Four bosons in a double well, in one dimension

Four bosons (ħ = m = 1) move in the continuum on the whole line, in the potential v(x) = −5/cosh²(x + 1) − 4/cosh²(x − 1). They have the Gaussian repulsion w(r) = 0.5 exp(−r²). E is the lowest level, and E′ the second level.

Bounds, including those on v, orbital energies and Onsager's cost, are rounded outwards (lower ones down, upper ones up). Gaps and the percentage recovered come from the printed numbers.

Cutting the line at ±6 with Neumann conditions can only lower E, and v ≥ −0.001 outside. With one, two, three or four particles out there, their repulsion dropped and the rest bounded as below, the energy is at least −11.747 − 0.001 = −11.748, −8.102 − 2 × 0.001 = −8.104, −4.196 − 3 × 0.001 = −4.199 or −4 × 0.001 = −0.004. So a lower bound for |x| < 6 holds on the whole line, up to −11.748.

Inside the cuts, orbitals 1 to 4 have energies of at least −4.196, −3.281, −1.920, −0.813. Dropping w gives E ≥ −4 × 4.196 = −16.784.

Onsager: w is positive definite, so the four particles with countercharges 2.3 and 1.2 at −1 and 1 have energy ≥ 0, self-terms included. In place of their repulsion, v gains 2.3w(|x + 1|) + 1.2w(|x − 1|), at a cost of ½(4 + 2.3² + 1.2²)w(0) + 2.76w(2) ≤ 2.708. The new levels inside the cuts give E ≥ −4 × 3.312 − 2.708 = −15.956, recovering 51% of w's effect (about 1.63).

A preliminary trial state gives E ≤ −15.14. Bazley's inequality w ≥ P[P(w + c)⁻¹P]⁻¹P − c holds for any projection P and shift c > 0. If P keeps the orbital products with energy under the cutoff −15.14 + 6c, all others stay at or above −15.14, and a finite matrix gives the bound. Projected singly, the pairs in the orbitals (1,1,1,1), even or odd under exchange, would trade means for harmonic means:
pair | number | ⟨w⟩ | 1/⟨1/(w + 0.02)⟩ − 0.02
(1,1) even | 6 | 0.305 | 0.131
First order is about −16.784 + 6 × 0.305 ≈ −14.954. The cutoff −15.02 keeps two states and gives −15.839. The best trial state's main configurations in the first eight orbitals have these uncertified weights.
orbitals | energy | in that matrix's lowest state | in the best trial state
(1,1,1,1) | −4 × 4.196 = −16.784 | 0.7911 | 0.8378
(1,1,1,2) | −3 × 4.196 − 3.281 = −15.869 | 0.2089 | 0.1312
(1,1,1,3) | −3 × 4.196 − 1.920 = −14.508 | left out | 0.0192
(1,1,2,2) | −2 × 4.196 − 2 × 3.281 = −14.954 | left out | 0.0066
(1,1,2,3) | −2 × 4.196 − 3.281 − 1.920 = −13.593 | left out | 0.0019
(1,1,1,4) | −3 × 4.196 − 0.813 = −13.401 | left out | 0.0012
(1,2,2,2) | −4.196 − 3 × 3.281 = −14.039 | left out | 0.0010
all others | – | under 0.0005 | 0.0011

Rayleigh–Ritz with walls at ±6 gives upper bounds, and gaps are relative to w's effect, 1.63.
c | cutoff | Neumann states | lower | upper | gap
0.02 | −15.02 | 2 | −15.84 | −15.07 | 47%
0.2 | −13.94 | 5 | −15.28 | −15.13 | 9.2%
0.5 | −12.14 | 14 | −15.172 | −15.147 | 1.5%
1 | −9.14 | 56 | −15.1536 | −15.1492 | 0.27%
1.5 | −6.14 | 172 | −15.15050 | −15.14971 | 0.048%
2 | −3.14 | 433 | −15.14999 | −15.14978 | 0.013%
With fewer states, Neumann cuts at ±2 give −15.574 inside and −14.187 outside, and walls there give −14.763. Neumann cuts at ±3 give −15.155 inside and −12.108 outside, and walls there give −15.145. Altogether −15.14999 ≤ E ≤ −15.14978.

The same method encloses the other states.
state | bound without w (inside the cuts) | main orbitals and weight | lower | upper | minus E
second level | −15.869 | (1,1,1,2), 77% | −14.27060 | −14.27035 | [0.87918, 0.87964]
third level | −14.954 | (1,1,2,2), 86% | −13.52063 | −13.52029 | [1.62915, 1.62970]

Other repulsions give:
w | E | E′ − E
0.05 exp(−r²) | [−16.60213, −16.60211] | [0.89643, 0.89647]
0.125 exp(−r²) | [−16.33739, −16.33735] | [0.87400, 0.87408]
0.25 exp(−r²) | [−15.91645, −15.91635] | [0.85516, 0.85538]
0.75 exp(−r²) | [−14.46930, −14.46905] | [0.94175, 0.94230]